Choosing moments to bound the energy of a 12-site piece of the triangular lattice in the extended Hubbard model

The sites, with one orbital each, lie on a triangular grid:

               1
 2   3           4
   5   6   7   8   9
        10  11  12

The 19 nearest-neighbour bonds are 2–3, 5–6–7–8–9, 10–11–12, 1–4, 2–5, 3–5, 3–6, 4–8, 4–9, 6–10, 7–10, 7–11, 8–11, 8–12 and 9–12. The Hamiltonian is H = −t Σ hᵢⱼ + U Σ nᵢ↑nᵢ↓ + V Σ (nᵢ − 1)(nⱼ − 1), where hᵢⱼ = Σσ (c†ᵢσ cⱼσ + h.c.) hops along a bond. Here t = 1, U = 12 and V = 1.5 on the bonds, so energies are in units of t.

E₀ is the lowest energy of this finite lattice model with six electrons. Which of nine families of constraints raise a lower bound on it most cheaply?

Bounds are rounded outwards (lower ones down, upper ones up). Unless stated otherwise, gaps and percentages come from the printed numbers.

The one-electron levels are −3.587, −2.696, −1.802, −0.841, 0, 0.388, 0.669, 1, 1.165, 1.664, 1.910 and 2.130, so six free electrons close a shell below a gap of 0.961, at a total of −16.17. With the interaction, the best determinant found, which breaks spin symmetry with |n↑ − n↓| up to 0.75, gives E₀ ≤ −5.4048, and a Lanczos vector of spin 0 over 48,400 determinants gives E₀ ≤ −7.9778. Their difference, 2.5730, serves as the correlation energy.

A ground state makes the matrix ⟨A†B⟩ positive semidefinite for A, B in any list of operators, and has ⟨A†(Σnᵢ − 6)⟩ = 0, so the least ⟨H⟩ under these conditions is a lower bound. The first list has 1, cᵢσ, nᵢ, nᵢ↑nᵢ↓, cᵢ↑cᵢ↓, the spins Sᵢ and their adjoints. Averaging over spin rotations and the symmetry (3↔5) leaves 413 unknown moments, and the bound is −14.0564. No state has the optimal moments found. They make site 8 empty, single and double with probabilities p₀ = 0.271, p₁ = 0.729 and p₂ = 0.000, for which Cauchy–Schwarz limits √(⟨h₄₈⟩² + ⟨h₇₈⟩² + ⟨h₈₉⟩² + ⟨h₈,₁₁⟩² + ⟨h₈,₁₂⟩²) to √(8p₁)(√p₀ + √p₂) = 1.26, yet they have √(0.928² + 0.472² + 1.005² + 0.759² + 0.957²) = 1.89.

At site 3 the equations of motion are
  [c₃↑, H] = −c₂↑ − c₅↑ − c₆↑ + 12n₃↓c₃↑ + φc₃↑,
  [n₃↓c₃↑, H] = 12n₃↓c₃↑ + φn₃↓c₃↑ − (n₃↓c₂↑ − S⁻₃c₂↓ + c†₂↓c₃↑c₃↓) − (n₃↓c₅↑ − S⁻₃c₅↓ + c†₅↓c₃↑c₃↓) − (n₃↓c₆↑ − S⁻₃c₆↓ + c†₆↓c₃↑c₃↓),
where φ = 1.5(n₂ − 1) + 1.5(n₅ − 1) + 1.5(n₆ − 1) is the potential of the other sites.
They suggest some of these nine candidates, each taken together with adjoints, spin-rotated images and i ↔ j:
- Hubbard operators: nᵢ↓cᵢ↑ on the 12 sites
- bond hops: c†ᵢσ cⱼσ′ on the 19 bonds
- bond pairs: cᵢσ cⱼσ′ on the 19 bonds
- spin-dressed electrons: Sᶻᵢcⱼ↑ + S⁻ᵢcⱼ↓ on the 19 bonds
- pair-dressed holes: c†ⱼ↓cᵢ↑cᵢ↓ on the 19 bonds
- spin-3/2 operators: S⁺ᵢcⱼ↓ on the 19 bonds
- exchange operators: Sᵢ·Sⱼ on the 19 bonds
- distant charge dressings: nᵢcₖ↑ on the 17 pairs i, k two bonds apart
- two-site density matrices: ρ ⪰ 0 on the 19 bonds

Each round tries every candidate left. The table gives the share of the remaining gap that it closes, and in brackets the moments that it adds. Of those that close at least 2% and a third of the round's largest share, the best per added moment is kept. A row ends when its family is kept, and too large means over 3500 moments. We stop after six rounds. Figures for sets whose bounds aren't printed use unrounded values.

candidate | round 1 | round 2 | round 3 | round 4 | round 5 | round 6
Hubbard operators | 40% (167) | 37% (117)
bond hops | 73% (932) | 68% (899) | 59% (899)
bond pairs | 43% (453) | 26% (420) | 9% (420) | 13% (292)
spin-dressed electrons | 1% (838) | 14% (788) | 26% (1048) | 24% (944) | 23% (944)
pair-dressed holes | 38% (781) | 24% (748) | 2% (1050) | 4% (944) | 3% (904) | too large
spin-3/2 operators | 0% (642) | 0.3% (608) | <0.1% (608) | 1% (504) | 1% (504) | 2% (338)
exchange operators | 2% (429) | 0.1% (429) | 0.1% (429) | 1% (705) | 1% (705) | 6% (601)
distant charge dressings | 22% (714) | 22% (714) | 40% (937) | 12% (838) | 11% (838) | too large
two-site density matrices | 25% (50)

round | added | moments | largest block | seconds for the kept set | E₀ ≥ | gap/correlation energy
1 | two-site density matrices | 463 | 22 | 0.3 | −12.5470 | 178%
2 | Hubbard operators | 580 | 22 | 0.3 | −10.8719 | 112%
3 | bond hops | 1479 | 55 | 1.9 | −9.1781 | 47%
4 | bond pairs | 1771 | 55 | 2.8 | −9.0228 | 41%
5 | spin-dressed electrons | 2715 | 55 | 8.7 | −8.7839 | 31%
6 | exchange operators | 3316 | 72 | 15 | −8.7330 | 29%

The spin-dressed electrons work together with the two-site density matrices: they raise the bound by 0.068 in round 1, but by 0.640 in round 2. Once the bond hops are in, the gain from distant charge dressings falls from 1.153 to 0.147. Leaving one family out of the final set multiplies its gap by 1.03 (two-site density matrices), 1.33 (Hubbard operators), 2.7 (bond hops), 1.14 (bond pairs), 1.38 (spin-dressed electrons) and 1.07 (exchange operators).

Here are some uncertified moments of the optima found, beside the symmetry-averaged trial state's. Some spin correlations are left out.

moment | round 1 | round 2 | round 6 | trial state
⟨n₁⟩ | 0.150 | 0.191 | 0.119 | 0.095
⟨n₂⟩ | 0.384 | 0.396 | 0.383 | 0.369
⟨n₃⟩ | 0.483 | 0.515 | 0.551 | 0.589
⟨n₄⟩ | 0.668 | 0.694 | 0.625 | 0.618
⟨n₆⟩ | 0.710 | 0.612 | 0.602 | 0.563
⟨n₁↑n₁↓⟩ | 0.000 | 0.000 | 0.000 | 0.000
⟨n₂↑n₂↓⟩ | 0.0004 | 0.001 | 0.003 | 0.004
⟨n₃↑n₃↓⟩ | 0.006 | 0.009 | 0.012 | 0.016
⟨n₄↑n₄↓⟩ | 0.002 | 0.007 | 0.007 | 0.009
⟨n₆↑n₆↓⟩ | 0.002 | 0.008 | 0.013 | 0.015
⟨h₁₄⟩ | 0.622 | 0.700 | 0.504 | 0.460
⟨h₂₃⟩ | 0.805 | 0.829 | 0.783 | 0.816
⟨h₃₅⟩ | 0.850 | 0.885 | 0.887 | 0.923
⟨h₃₆⟩ | 0.870 | 0.754 | 0.757 | 0.805
⟨h₄₈⟩ | 0.888 | 0.689 | 0.695 | 0.719
⟨S₁·S₄⟩ | – | – | −0.005 | −0.005
⟨S₂·S₃⟩ | – | – | −0.076 | −0.086
⟨S₃·S₅⟩ | – | – | −0.171 | −0.213
⟨S₃·S₆⟩ | – | – | −0.123 | −0.108

The mean occupations per one-electron orbital, each rounded on its own, are:

level | round 1 | round 2 | round 6 | trial state
−3.587 | 1.983 | 1.800 | 1.785 | 1.785
−2.696 | 1.929 | 1.698 | 1.725 | 1.753
−1.802 | 1.695 | 1.474 | 1.511 | 1.634
−0.841 | 0.175 | 0.789 | 0.338 | 0.193
0.000 | 0.011 | 0.047 | 0.117 | 0.103
0.388 | 0.092 | 0.063 | 0.119 | 0.080
0.669 | 0.023 | 0.029 | 0.077 | 0.069
1.000 | 0.058 | 0.073 | 0.108 | 0.127
1.165 | 0.006 | 0.006 | 0.055 | 0.075
1.664 | 0.012 | 0.007 | 0.046 | 0.052
1.910 | 0.003 | 0.010 | 0.059 | 0.069
2.130 | 0.013 | 0.004 | 0.059 | 0.060

With the multipliers checked in interval arithmetic, the families kept give −8.7330 ≤ E₀ ≤ −7.9778. For other values of V, here is the bracket with the first list and Hubbard operators, and the share of it that one more family closes.

V | 0 | 3 | 6 | 12
E₀ ≤ | −12.350 | −4.396 | 0.211 | −13.303
E₀ ≥ | −13.884 | −9.957 | −9.676 | −29.762
bond hops | 38% | 67% | 73% | 17%
bond pairs | 0% | 21% | 30% | 86%
spin-dressed electrons | 71% | 17% | 8% | 4%
pair-dressed holes | 17% | 10% | 10% | 4%
spin-3/2 operators | 0% | 0% | 0% | <0.1%
exchange operators | 0% | 1% | 0% | 0%
distant charge dressings | 7% | 51% | 56% | 52%
two-site density matrices | 16% | 20% | 32% | 87%